Building a superpotential for an attractive power law, one function at a time

In the continuum in three dimensions, H = −∇² + V(r) (ħ = 1, mass ½), with V(r) = −1/r^(1/3). Bound the lowest level E with ℓ = 0 and with ℓ = 1 by factorizing H. Errors are relative to the binding energy.

Bounds are rounded outwards (lower ones down, upper ones up). Errors come from the printed numbers, unless stated otherwise.

For ℓ = 0 and any φ(r), let A = d/dr − 1/r + φ. On reduced radial functions H = A†A + L, where L = V + φ′ + 2φ/r − φ², so E ≥ inf L (Barta), as A†A ≥ 0. If the solution of Au = 0 has a finite norm and energy, it gives the upper bound ⟨L⟩. Maximizing inf L is a convex problem. Of 28 candidate terms, each step adds the one that does best and can be rounded and proved in interval arithmetic, with near ties going to the shorter formula. A few of the others, picked by rank, are compared with it, using unrounded and uncertified optima. The tables give each step's bounds, L at a few radii, and the time to round and prove the lower bound. Errors are measured from the middle of the node count's interval.

1. Alone, a constant leaves an error of 6.0%. Using 1/r^(1/6) instead would make it 1.6 times as large, and using 1/(10 + r) instead would make it 1.8 times as large. With φ = 0.34, L = 0.68/r − 1/r^(1/3) − 0.1156 ≥ −0.583, tightest at r ≈ 2.9. Here u = r exp(−0.34r).
2. Adding 1/(2 + r) removes 91% of the error. That gain would be 97% as large with r/√(25 + r²), 87% with r e^(−0.01r²) and under 1% with 1/r. With φ = 0.46 − 0.77/(2 + r), L = 0.92/r − 1/r^(1/3) − 0.2116 − 1.54/(r(2 + r)) + 0.7084/(2 + r) + 0.1771/(2 + r)² ≥ −0.5528, tightest at r ≈ 3.8. Here u = r (2 + r)^(0.77) exp(−0.46r).
3. Adding e^(−0.1r) removes 82% of the error. That gain would be 95% as large with r/√(100 + r²), 69% with r/(25 + r²) and under 1% with 1/r^(1/6). With φ = 0.516 − 0.6/(2 + r) − 0.1192e^(−0.1r), L = 1.032/r − 1/r^(1/3) − 0.266256 − 0.2384e^(−0.1r)/r + 0.1349344e^(−0.1r) − 0.01420864e^(−0.2r) − 1.2/(r(2 + r)) + 0.6192/(2 + r) − 0.14304e^(−0.1r)/(2 + r) + 0.24/(2 + r)² ≥ −0.5503, tightest at r ≈ 1.4 and 5.3.
4. Adding 1/(1 + r) removes 65% of the error. That gain would be about as large with r/√(1 + r²). With φ = 0.5192 − 0.37/(2 + r) − 0.1472e^(−0.1r) − 0.1173/(1 + r), φ′ = 0.37/(2 + r)² + 0.01472e^(−0.1r) + 0.1173/(1 + r)² and L ≥ −0.54994, tightest at r ≈ 3.4 and 8.8.
5. Adding r/(4 + r²) removes 71% of the error. That gain would be 70% as large with 1/(10 + r). With φ = 0.517 − 0.2/(2 + r) − 0.1505e^(−0.1r) − 0.2122/(1 + r) − 0.02596r/(4 + r²), φ′ = 0.2/(2 + r)² + 0.01505e^(−0.1r) + 0.2122/(1 + r)² + 0.02596(2 + r)(r − 2)/(4 + r²)² and L ≥ −0.549801, tightest at r ≈ 1.8, 4.0 and 7.5.

A validated node count gives −0.549744969 < E < −0.549744967.
step | lower | error | upper | error | L(0.6) | L(2.1) | L(3.9) | L(6.5) | L(10) | time
1 | −0.583 | 6.0% | −0.5459 | 0.70% | −0.168 | −0.573 | −0.577 | −0.547 | −0.512 | 9 ms
2 | −0.5528 | 0.56% | −0.549646 | 0.018% | −0.5524 | −0.5499 | −0.5528 | −0.5480 | −0.5363 | 40 ms
3 | −0.5503 | 0.10% | −0.5497391 | 0.0011% | −0.5390 | −0.55006 | −0.55020 | −0.55023 | −0.54939 | 70 ms
4 | −0.54994 | 0.035% | −0.54974415 | 0.00015% | −0.54858 | −0.54977 | −0.54992 | −0.54987 | −0.54989 | 0.1 s
5 | −0.549801 | 0.010% | −0.54974481 | 0.000029% | −0.549763 | −0.549794 | −0.549801 | −0.549796 | −0.549695 | 0.2 s

Refitting without one term multiplies the final unrounded error by 320 (a constant), 3.3 (1/(2 + r)), 32 (e^(−0.1r)), 6.0 (1/(1 + r)) and 3.3 (r/(4 + r²)). At step 5 the dual optimum (uncertified), the lowest-energy distribution that these terms can't rule out, puts probabilities 0.018, 0.257, 0.477 and 0.248 at r ≈ 0.518, 1.86, 3.97 and 7.50. Its ⟨r⟩ ≈ 4.24 and ⟨V⟩ ≈ −0.659 compare with the true 4.25 and −0.660.

For ℓ = 1, L = V + φ′ + 4φ/r − φ².

1. Alone, a constant leaves an error of 3.1%. Using 1/r^(1/6) instead would make it 1.6 times as large, and using 1/(20 + r) instead would make it 1.9 times as large. With φ = 0.3, L = 1.2/r − 1/r^(1/3) − 0.09 ≥ −0.442, tightest at r ≈ 6.8. Here u = r² exp(−0.3r).
2. Adding 1/(5 + r) removes 95% of the error. That gain would be 98% as large with r/√(100 + r²). With φ = 0.427 − 1.72/(5 + r), L = 1.708/r − 1/r^(1/3) − 0.182329 − 6.88/(r(5 + r)) + 1.46888/(5 + r) − 1.2384/(5 + r)² ≥ −0.42934, tightest at r ≈ 8.4. Here u = r² (5 + r)^(1.72) exp(−0.427r).
3. Adding r/(100 + r²) removes 93% of the error. That gain would be 95% as large with r e^(−0.01r²). With φ = 0.466 − 1.9312/(5 + r) − 0.4507r/(100 + r²), L = 1.864/r − 1/r^(1/3) − 0.217156 − 7.7248/(r(5 + r)) + 1.7998784/(5 + r) − 1.79833344/(5 + r)² − 2.2535/(100 + r²) + 0.4200524r/(100 + r²) − 1.74078368r/((5 + r)(100 + r²)) + 0.69826951r²/(100 + r²)² ≥ −0.428755, tightest at r ≈ 2.7, 6.6 and 12.

A validated node count gives −0.428711665 < E < −0.428711664.
step | lower | error | upper | error | L(2) | L(4.9) | L(7.8) | L(12) | L(20) | time
1 | −0.442 | 3.1% | −0.4270 | 0.40% | −0.284 | −0.434 | −0.440 | −0.427 | −0.398 | 9 ms
2 | −0.42934 | 0.15% | −0.428701 | 0.0025% | −0.42889 | −0.42860 | −0.42930 | −0.42839 | −0.42232 | 40 ms
3 | −0.428755 | 0.010% | −0.42871151 | 0.000036% | −0.428318 | −0.428719 | −0.428745 | −0.428751 | −0.428064 | 0.1 s

At step 3 the dual optimum (uncertified), the lowest-energy distribution that these terms can't rule out, puts probabilities 0.075, 0.599 and 0.326 at r ≈ 2.69, 6.55 and 12.5. Its ⟨r⟩ ≈ 8.20 and ⟨V⟩ ≈ −0.515 compare with the true 8.22 and −0.514.

These factorizations alone put the excitation energy between 0.120989 and 0.121090.